Sharing the kinetic energy among the terms of the potential 0.5√r + r in four dimensions

In the continuum in four dimensions, H = −∇² + V(r) (ħ = 1, mass ½), with V(r) = 0.5√r + r. Bound the lowest level E for ℓ = 0, ℓ = 2 and ℓ = 4 by splitting H into two one-term problems. Errors, in brackets, are relative to the kinetic energy.

Bounds are rounded outwards (lower ones down, upper ones up), and the scaled levels ε are rounded down. Errors come from the printed numbers.

Give each term a share x of T = −∇². The lowest level of a sum is at least the sum of the lowest levels, which by scaling are 0.5^(4/5) x^(1/5) ε for 0.5√r and x^(1/3) ε for r. Each ε is the level for coefficients of unit size. It depends on λ, where the centrifugal term is (λ² − ¼)/r². Validated node counts bound ε from below. The best shares make ⟨T⟩ equal in the pieces' own ground states. Next, λ²/r² can have its own shares y, so that a piece's kinetic part is proportional to x(−d²/dr² − 1/(4r²)) + yλ²/r², and its own λ is λ√(y/x). The best y make the pieces agree on ⟨1/r²⟩ too. Moments are uncertified, as is a piece's slack, which is its energy in the true state minus its lowest level. Errors are measured from the middle of the true level's interval.

For ℓ = 0, λ = 1, and the true level has 3.541012 < E < 3.541014, ⟨T⟩ ≈ 1.07 and ⟨1/r²⟩ ≈ 0.573. With ε = 2.08626 and 2.87209, equal shares give 1.043 + 2.280, or E ≥ 3.32 (21%), and ⟨T⟩ ≈ 0.417 and 1.52. Shares 0.154 and 0.846 give 0.824230 + 2.716365, or E ≥ 3.54059 (0.040%), with ⟨T⟩ ≈ 1.07 and 1.07, and ⟨1/r²⟩ ≈ 0.592 and 0.569. With both kinds of share:
term | x | y | own λ | ε | level | ⟨1/r²⟩
0.5√r | 0.14 | 0.165 | 1.0856 | 2.12524 | 0.823777 | 0.573
r | 0.86 | 0.835 | 0.98536 | 2.85717 | 2.717079 | 0.573
This sums to E ≥ 3.54085 (0.015%), so y removes 61% of the error. The radial function exp(−½(r/b)²) has ⟨H⟩ ≈ 2/b² + 0.566502√b + 1.32934b. At b = 1.37 that is 1.06559 + 0.66307 + 1.82120, so E ≤ 3.5499 (0.83%). The radial function exp(−½(r/b)^1.7) has ⟨H⟩ ≈ 1.419432/b² + 0.614721√b + 1.57278b. At b = 1.15 that is 1.073295 + 0.659215 + 1.808697, so E ≤ 3.54121 (0.018%).

For ℓ = 2, λ = 3, and the true level has 5.5211673 < E < 5.5211674, ⟨T⟩ ≈ 1.70 and ⟨1/r²⟩ ≈ 0.146. With ε = 2.81186 and 4.65816, equal shares give 1.406 + 3.697, or E ≥ 5.10 (25%), and ⟨T⟩ ≈ 0.562 and 2.46. Shares 0.126 and 0.874 give 1.067195 + 4.453672, or E ≥ 5.52086 (0.018%), with ⟨T⟩ ≈ 1.69 and 1.70, and ⟨1/r²⟩ ≈ 0.149 and 0.146. With both kinds of share:
term | x | y | own λ | ε | level | ⟨1/r²⟩
0.5√r | 0.11 | 0.13 | 3.2613 | 2.8877 | 1.0666124 | 0.146
r | 0.89 | 0.87 | 2.9661 | 4.63094 | 4.4545020 | 0.146
This sums to E ≥ 5.521114 (0.0031%), so y removes 83% of the error. The radial function r² exp(−½(r/b)^1.7) has ⟨H⟩ ≈ 2.548188/b² + 0.771084√b + 2.424287b. At b = 1.22 that is 1.712032 + 0.851690 + 2.957630, so E ≤ 5.52136 (0.011%).

For ℓ = 4, λ = 5, and the true level has 7.1447725 < E < 7.1447726, ⟨T⟩ ≈ 2.22 and ⟨1/r²⟩ ≈ 0.0756. With ε = 3.33036 and 6.14867, equal shares give 1.665 + 4.880, or E ≥ 6.54 (27%), and ⟨T⟩ ≈ 0.666 and 3.25. Shares 0.111 and 0.889 give 1.232344 + 5.912191, or E ≥ 7.14453 (0.011%), with ⟨T⟩ ≈ 2.22 and 2.22, and ⟨1/r²⟩ ≈ 0.0766 and 0.0755. With both kinds of share:
term | x | y | own λ | ε | level | ⟨1/r²⟩
0.5√r | 0.097 | 0.114 | 5.4205 | 3.42498 | 1.2336399 | 0.0755
r | 0.903 | 0.886 | 4.9527 | 6.11561 | 5.9111099 | 0.0757
This sums to E ≥ 7.144749 (0.0011%), so y removes 90% of the error. The radial function r⁴ exp(−½(r/b)^1.7) has ⟨H⟩ ≈ 3.57596677/b² + 0.8752921√b + 3.103416888b. At b = 1.27 that is 2.2171038 + 0.9864041 + 3.9413394, so E ≤ 7.144848 (0.0034%).